Which solvable potential comes closest to the hyperbolic screened Coulomb potential?

In the continuum in three dimensions, H = −½∇² + V(r) in atomic units, with V(r) = −0.1/sinh(0.1r). With n radial nodes, bound the levels (n = 1, ℓ = 0), (n = 0, ℓ = 2), (n = 1, ℓ = 1) and (n = 2, ℓ = 0) by pointwise comparison with solvable potentials. Errors, in brackets, are relative to the binding energy.

Bounds are rounded outwards (lower ones down, upper ones up). Errors and the gap come from the printed numbers.

Let U be V plus the centrifugal term. If U − W ≥ c everywhere, min–max puts each level above c plus W's level, and U − W ≤ c puts it below. Each c is proved in interval arithmetic, for rounded parameters. Only some of the forms tried are listed. On each side the last is the best, leaving aside any that barely improves on a simpler one. Errors are measured from the middle of the node count's interval.

For n = 1, ℓ = 0, U = −0.1/sinh(0.1r), and a validated node count gives −0.115708 < E < −0.115707.
- The Coulomb form, W = ½[s(s − 1)/r² − b/r], has the level ½[−b²/(2n + 2s)²]. With s = 1 and b = 2: W = −1/r and U − W ≥ 0, tightest at r = 0 and ∞. Adding ½[−(2/4)²] ≈ −0.12500 gives E ≥ −0.1250 (8.0%).
- The Eckart form, W = ½[s(s − 1)α²/sinh²(αr) − bα coth(αr)], has the level ½[−b²/(2n + 2s)² − α²(n + s)²] if b > 2α(n + s)². With α = 0.013, s = 1 and b = 2.05: W = −0.013325 coth(0.013r) and U − W ≥ 0.01302, tightest at r ≈ 3.9 and ∞. Adding ½[−(2.05/4)² − 0.026²] ≈ −0.13167 gives E ≥ −0.1187 (2.6%).
- Coulomb, with s = 1 and b = 2: W = −1/r and U − W ≤ 0.0236, tightest at r ≈ 27. Adding ½[−(2/4)²] ≈ −0.1250 gives E ≤ −0.101 (13%).
- Kratzer, with s = 1.04 and b = 2.09: W = 0.0208/r² − 1.045/r and U − W ≤ 0.026, tightest at r ≈ 0.96 and 25. Adding ½[−(2.09/4.08)²] ≈ −0.1312 gives E ≤ −0.105 (9.3%).
- The trigonometric Rosen–Morse form, W = ½[s(s − 1)α²/sin²(αr) − bα cot(αr)], has the level ½[−b²/(2n + 2s)² + α²(n + s)²] inside a wall at π/α. With α = 0.065, s = 1 and b = 2: W = −0.065 cot(0.065r) and U − W ≤ 0.001061, tightest at r ≈ 6.2. Adding ½[0.13² − (2/4)²] ≈ −0.116550 gives E ≤ −0.11548 (0.20%).
The gap is 2.8%. This is how far the two best curves lie from U:
r | 0.69 | 3.7 | 5.7 | 8.1 | 11
probability inside r | 2% | 15% | 51% | 85% | 98%
Eckart, below | 0.02440 | 0.00002 | 0.00085 | 0.00307 | 0.00593
trigonometric Rosen–Morse, above | 0.00088 | 0.00022 | 0.00001 | 0.00015 | 0.00107

For n = 0, ℓ = 2, U = −0.1/sinh(0.1r) + 3/r², and a validated node count gives −0.041191 < E < −0.041190.
- Eckart, with α = 0.025, s = 3 and b = 2.2: W = 0.001875/sinh²(0.025r) − 0.0275 coth(0.025r) and U − W ≥ 0.02734, tightest at r ≈ 8.0 and ∞. Adding ½[−(2.2/6)² − 0.075²] ≈ −0.07003 gives E ≥ −0.0427 (3.7%).
- Kratzer, with s = 3.2 and b = 2.45: W = 3.52/r² − 1.225/r and U − W ≤ 0.032653, tightest at r ≈ 6.1. Adding ½[−(2.45/6.4)²] ≈ −0.0732727 gives E ≤ −0.04061 (1.4%).
- Trigonometric Rosen–Morse, with α = 0.039, s = 3.06 and b = 2.17: W = 0.0047938878/sin²(0.039r) − 0.042315 cot(0.039r) and U − W ≤ 0.014744, tightest at r ≈ 12. Adding ½[0.11934² − (2.17/6.12)²] ≈ −0.055741 gives E ≤ −0.04099 (0.49%).

For n = 1, ℓ = 1, U = −0.1/sinh(0.1r) + 1/r², and a validated node count gives −0.039354 < E < −0.039353.
- Kratzer, with s = 1.83 and b = 1.83: W = 0.75945/r² − 0.915/r and U − W ≥ 0, tightest at r ≈ 4.2 and ∞. Adding ½[−(1.83/5.66)²] ≈ −0.05227 gives E ≥ −0.0523 (33%).
- Eckart, with α = 0.024, s = 2 and b = 2.19: W = 0.000576/sinh²(0.024r) − 0.02628 coth(0.024r) and U − W ≥ 0.02613, tightest at r ≈ 7.8 and ∞. Adding ½[−(2.19/6)² − 0.072²] ≈ −0.06920 gives E ≥ −0.0431 (9.5%).
- Coulomb, with s = 2 and b = 2: W = 1/r² − 1/r and U − W ≤ 0.02354, tightest at r ≈ 27. Adding ½[−(2/6)²] ≈ −0.05556 gives E ≤ −0.0320 (19%).
- Kratzer, with s = 2.14 and b = 2.29: W = 1.2198/r² − 1.145/r and U − W ≤ 0.02924, tightest at r ≈ 3.5 and 21. Adding ½[−(2.29/6.28)²] ≈ −0.06648 gives E ≤ −0.0372 (5.5%).
- Trigonometric Rosen–Morse, with α = 0.045, s = 2.03 and b = 2.08: W = 0.00211703625/sin²(0.045r) − 0.0468 cot(0.045r) and U − W ≤ 0.010766, tightest at r ≈ 12. Adding ½[0.13635² − (2.08/6.06)²] ≈ −0.049609 gives E ≤ −0.03884 (1.3%).

For n = 2, ℓ = 0, U = −0.1/sinh(0.1r), and a validated node count gives −0.038420 < E < −0.038419.
- Coulomb, with s = 1 and b = 2: W = −1/r and U − W ≥ 0, tightest at r = 0 and ∞. Adding ½[−(2/6)²] ≈ −0.05556 gives E ≥ −0.0556 (45%).
- Eckart, with α = 0.024, s = 1 and b = 2.19: W = −0.02628 coth(0.024r) and U − W ≥ 0.02594, tightest at r ≈ 7.8 and ∞. Adding ½[−(2.19/6)² − 0.072²] ≈ −0.06920 gives E ≥ −0.0433 (13%).
- Coulomb, with s = 1 and b = 2: W = −1/r and U − W ≤ 0.02354, tightest at r ≈ 27. Adding ½[−(2/6)²] ≈ −0.05556 gives E ≤ −0.0320 (17%).
- Kratzer, with s = 1.06 and b = 2.11: W = 0.0318/r² − 1.055/r and U − W ≤ 0.02575, tightest at r ≈ 1.2 and 25. Adding ½[−(2.11/6.12)²] ≈ −0.05943 gives E ≤ −0.0336 (13%).
- Trigonometric Rosen–Morse, with α = 0.049, s = 1.01 and b = 2.02: W = 0.00001212505/sin²(0.049r) − 0.04949 cot(0.049r) and U − W ≤ 0.007977, tightest at r ≈ 13. Adding ½[0.14749² − (2.02/6.02)²] ≈ −0.045420 gives E ≤ −0.03744 (2.5%).

By these comparisons, the step from (n = 1, ℓ = 0) up to (n = 0, ℓ = 2) is between 0.0727 and 0.0778, which proves their order.